Consistent marginals for a spin-½ chain with XXZ, ZXX, YZY and Z terms

Each site n ∈ ℤ has a spin ½, with Pauli matrices Xₙ, Yₙ, Zₙ, and

H = Σₙ [XₙXₙ₊₁Zₙ₊₂ + ZₙXₙ₊₁Xₙ₊₂ + 0.5 YₙZₙ₊₁Yₙ₊₂ + Zₙ].

Bound the ground-state energy per site, e, by requiring a cluster's density matrix to look translation invariant.

Gaps and percentages come from the printed, rounded numbers, unless stated otherwise.

On sites 1…5, sharing each term equally among its copies gives

K = (1/3) (X₁X₂Z₃ + X₂X₃Z₄ + X₃X₄Z₅ + Z₁X₂X₃ + Z₂X₃X₄ + Z₃X₄X₅) + (1/6) (Y₁Z₂Y₃ + Y₂Z₃Y₄ + Y₃Z₄Y₅) + (1/5) (Z₁ + Z₂ + Z₃ + Z₄ + Z₅),

whose translates add up to H. The sectors of K begin at −1.8191 for even parity of the number of steps down from all spins up and −1.777 for odd. So e ≥ −1.820 (bounds are verified and rounded outwards). Averaged over translations, the true state has the same reduced density matrix (marginal) on sites 1…4 and on 2…5, and minimizing ⟨K⟩ under that condition raises the bound to −1.626. To see what matters, each row below requires one more operator to have the same mean on all its copies in the cluster. Each was picked for its gain and simplicity, from up to 13 tried at that step.

operator | copies' means in the previous optimal density matrix | e ≥ | part of the full gain so far | lost if only this row is dropped (from unrounded values)
Zₙ | −0.85, −0.51, −0.18, −0.51, −0.85 | −1.719 | 52% | 30%
ZₙYₙ₊₁Yₙ₊₃ | −0.36, −0.57 | −1.700 | 62% | 13%
YₙYₙ₊₂Zₙ₊₃ | −0.55, −0.30 | −1.677 | 74% | 13%
XₙXₙ₊₁ | 0.49, 0.36, 0.36, 0.49 | −1.669 | 78% | 8%
ZₙZₙ₊₁ | 0.32, 0.41, 0.41, 0.32 | −1.661 | 82% | 4%

The multipliers of these conditions add terms that cancel between translates. Rounded, they give the certificate

K′ = 0.33 X₁X₂Z₃ + 0.34 X₂X₃Z₄ + 0.33 X₃X₄Z₅ + 0.33 Z₁X₂X₃ + 0.34 Z₂X₃X₄ + 0.33 Z₃X₄X₅ + 0.17 Y₁Z₂Y₃ + 0.16 Y₂Z₃Y₄ + 0.17 Y₃Z₄Y₅ − 0.18 Z₁ + 0.39 Z₂ + 0.58 Z₃ + 0.39 Z₄ − 0.18 Z₅ + 0.15 Z₁Y₂Y₄ − 0.15 Z₂Y₃Y₅ − 0.15 Y₁Y₃Z₄ + 0.15 Y₂Y₄Z₅ + 0.12 X₁X₂ − 0.12 X₂X₃ − 0.12 X₃X₄ + 0.12 X₄X₅ − 0.07 Z₁Z₂ + 0.07 Z₂Z₃ + 0.07 Z₃Z₄ − 0.07 Z₄Z₅.

The sectors of K′ begin at −1.670 for even parity and −1.661 for odd. So e ≥ −1.670. The last row's −1.661 uses the multipliers before rounding, and the full −1.626 uses all the conditions, in separate certificates.

Matrix-product states of bond dimension χ give e ≤ −1.516 (χ = 2), −1.579 (χ = 4), −1.590 (χ = 8) and −1.593 (χ = 16 to 32). The best product state found has −1.414, so the correlation energy is about 0.179. The table's three lower bounds impose no condition, equal means for the terms of H, and equal marginals. The gap from the third to −1.593 is given relative to the correlation energy.

cluster | states | no condition | terms of H | marginals | gap | time
1, 2, 3 | 8 | −2.294 | −2.287 | −2.287 | 388% | 0.02 s
1…4 | 16 | −1.967 | −1.803 | −1.803 | 117% | 0.3 s
1…5 | 32 | −1.820 | −1.701 | −1.626 | 18% | 0.04 s
1…6 | 64 | −1.761 | −1.670 | −1.611 | 10% | 0.08 s
1…7 | 128 | −1.735 | −1.645 | −1.611 | 10% | 0.5 s

Hence −1.611 ≤ e ≤ −1.593. The lower bound comes from the marginals on sites 1…7, by a separate certificate that is not printed. On sites 1…7, operators outside H close 65% of the gap left at −1.645.

uncertified mean | optimum on 5 spins | on 7 | trial state
XₙXₙ₊₁Zₙ₊₂ | −0.438 | −0.433 | −0.420
ZₙXₙ₊₁Xₙ₊₂ | −0.438 | −0.433 | −0.420
YₙZₙ₊₁Yₙ₊₂ | −0.324 | −0.252 | −0.209
Zₙ | −0.587 | −0.619 | −0.649
ZₙYₙ₊₁Yₙ₊₃ | −0.375 | −0.300 | −0.302
YₙYₙ₊₂Zₙ₊₃ | −0.375 | −0.300 | −0.302
XₙXₙ₊₁ | 0.431 | 0.411 | 0.391
ZₙZₙ₊₁ | 0.231 | 0.338 | 0.408

The optimum has entropy 1.18 bits on sites 1…5 but 1.46 on 1…4, a drop that no translation-invariant state can have. On 1…7 the drop is 0.70 bits.

With coefficient g on O = Zₙ, equal marginals within sites 1…6 and freshly optimized trial states with χ ≤ 16 give:

g | e ≥ | e ≤ | product state | gap | ⟨O⟩ at the optimum | in the trial state
0.25 | −1.246 | −1.174 | −0.919 | 28% | −0.294 | −0.475
0.5 | −1.336 | −1.300 | −1.076 | 16% | −0.442 | −0.531
1 | −1.611 | −1.593 | −1.414 | 10% | −0.618 | −0.650
1.5 | −1.983 | −1.969 | −1.782 | 7.5% | −0.807 | −0.825
2 | −2.4016 | −2.3946 | −2.1773 | 3.2% | −0.865 | −0.872